A donor in a prolate valley and a parabolic well

The masses along x, y and z are 1, 1 and 5. In effective atomic units H = ½p_x² + ½p_y² + 0.1p_z² + 0.025z² − 1/r. Enclose E, the lowest level with L_z = m = 2 and even parity under z → −z, in the 3D continuum.

Bounds are rounded outwards (lower ones down, upper ones up). Gaps and percentages come from the printed numbers.

Without the attraction the spectrum starts at E₀ = 0.05, the zero-point energy of the well.

Lowering every inverse mass to 0.2 and dropping the harmonic term leaves a Coulomb level with n = 3, so E ≥ −1/(2·0.2·3²) ≥ −0.27778. The kinetic energy contains 0.1(p_x² + p_y² + p_z²) and 0.4(p_x² + p_y²). Each can take part of the charge, as a Coulomb problem in 3 and 2 dimensions with n ≥ 3 and 5/2. Shares in the ratio 1.8 : 5 give E ≥ −1/13.6 ≥ −0.07353. From above, the trial function r² e^(−λr) with nℓ = 3d has ⟨H⟩ = (31/70)λ² − (1/3)λ + 0.05/λ², and λ = 0.7 gives E ≤ 0.08571.

To prove E ≥ ε, show that H − ε has no negative eigenvalue. For a share t of the kinetic energy, write H − ε = [t(p² + λ²)/2 − 1/r] + W. The bracket is diagonal in the Sturmians, which are Coulomb functions with the common exponent λ and ⟨1/r⟩ = 1. Its entries are tλn − 1, with n = radial nodes + ℓ + 1, so only the first few are negative. W is a sum of squares ‖Xψ‖². Projecting each Xψ on a few Sturmians can only lower it, and leaves a finite matrix (Bazley–Fox).

Take t = 0.2, λ = 0.87 and ε = −0.0757, so that W = 0.4(p_x² + p_y²) + 0.025z² + 0.00001. Drop the last term, which is positive. Let c₁ to c₈ be ψ's coefficients on (nℓ) = 3d, 4d, 5d, 5g, 6d, 6g, 7d, 7g. The bracket is nonnegative on all others, and on these it gives
  −0.478c₁² − 0.304c₂² − 0.13c₃² − 0.13c₄² + 0.044c₅² + 0.044c₆² + 0.218c₇² + 0.218c₈².
Projected on n ≤ 5, the term in p_x² + p_y² adds
  0.8816(c₁ + (17√6/114)c₂ − 0.1149c₃ + (25√7/266)c₄ − (2√14/133)c₅ + 0.07863c₆)²
  + 0.9341(c₂ + (9√14/119)c₃ − (√42/714)c₄ − (4√21/119)c₅ + 0.2153c₆)²
  + 0.6317(c₃ − (√3/54)c₄ + (√6/4)c₅ − (√30/54)c₆)²
  + 0.3867(c₄ + (√10/10)c₆)²
  + 0.3480(c₅)²
  + 0.3480(c₆)².
The term in z² adds
  0.2278(c₁ − (√6/2)c₂ + (√21/7)c₃ + (5√7/7)c₄ − (√14/28)c₅ − (√70/14)c₆)²
  + 0.3417(c₂ − (3√14/7)c₃ − (10√42/63)c₄ + (3√21/14)c₅ + 2.114c₆ − (√21/21)c₇ − (√2310/63)c₈)².
The sum has the diagonal 0.631, 1.43, 1.56, 1.49, 0.987, 2.09, 0.234, 0.417. Eliminating c₈ down to c₁ gives the pivots 0.417, 0.227, 1.34, 0.756, 1.10, 0.628, 0.538, 0.027. With no negative pivots, E ≥ −0.0757.

Now every square is projected on n ≤ N + 1 and ℓ ≤ max ℓ + 1. The upper bound is Rayleigh–Ritz's on n ≤ N, with its own λ, and both are checked in interval arithmetic.
N | max ℓ | functions | λ | t | lower | upper | gap/binding | seconds, given λ
3 | 2 | 1 | 0.95 | 0.18 | −0.078 | 0.09 | 2.2 | 0.02
4 | 3 | 2 | 1.2 | 0.12 | −0.068 | 0.08 | 1.9 | 0.02
5 | 4 | 4 | 1 | 0.13 | −0.054 | 0.016 | 0.91 | 0.03
7 | 6 | 9 | 1 | 0.12 | −0.041 | −0.006 | 0.45 | 0.02
9 | 8 | 16 | 1 | 0.11 | −0.0335 | −0.016 | 0.23 | 0.03
12 | 11 | 30 | 1.2 | 0.082 | −0.0297 | −0.0216 | 0.11 | 0.03
16 | 15 | 56 | 1.5 | 0.056 | −0.02763 | −0.0254 | 0.029 | 0.03
22 | 19 | 108 | 1.5 | 0.056 | −0.02716 | −0.02658 | 0.0075 | 0.04
30 | 23 | 198 | 2 | 0.034 | −0.027060 | −0.02690 | 0.0021 | 0.07
42 | 29 | 378 | 2.5 | 0.022 | −0.0270384 | −0.027015 | 3.0e-4 | 0.2
57 | 37 | 684 | 3 | 0.016 | −0.0270359 | −0.0270338 | 2.7e-5 | 0.8
The binding energy obeys 0.0770338 ≤ E₀ − E ≤ 0.0770359, and relative gaps use its lower end. The earlier lower bounds fall short of the best upper one by 326% (heaviest mass), 60% (split charge) and 63% (the worked projection).

At N = 30 and ε = −0.027060, W = 0.483(p_x² + p_y²) + 0.083|p_z − ½iz|² + 0.00425z² + 0.00056. Without the term in p_x² + p_y², the bound is −1.2; without |p_z − ½iz|², the bound is −0.02739; without z², the bound is −0.0313.

Keeping only the lowest angular momenta, at N = 30 and the same λ, with t searched afresh:
max ℓ | its weight in ψ at N = 57 (uncertified) | lower | upper
2 | 0.5941 | −0.113 | 0.08
4 | 0.2234 | −0.077 | 0.016
6 | 0.0995 | −0.054 | −0.006
8 | 0.0450 | −0.0367 | −0.016
10 | 0.0204 | −0.0283 | −0.0216

The best Ritz function's moments (uncertified), with the first trial's in brackets, are ⟨1/r⟩ ≈ 0.150 (0.233), ⟨x² + y²⟩ ≈ 71.2 (24.5), ⟨z²⟩ ≈ 0.956 (4.08), ⟨p_x² + p_y²⟩ ≈ 0.145 (0.420) and ⟨p_z²⟩ ≈ 0.262 (0.0700).

Other levels, bounded the same way:
sector | level | lower | upper | level − E ≥ | ≤
m = 0, even in z | 1 | −0.787024 | −0.787009 | −0.759991 | −0.759973
m = 1, even in z | 1 | −0.137428 | −0.137423 | −0.110395 | −0.110387

Varying the coefficient of z²:
coefficient of z² | E₀ | binding at least | at most
0.004 | 0.02 | 0.074526 | 0.074527
0.016 | 0.04 | 0.076506 | 0.076514
0.025 | 0.05 | 0.077033 | 0.077036
0.064 | 0.08 | 0.07774 | 0.07797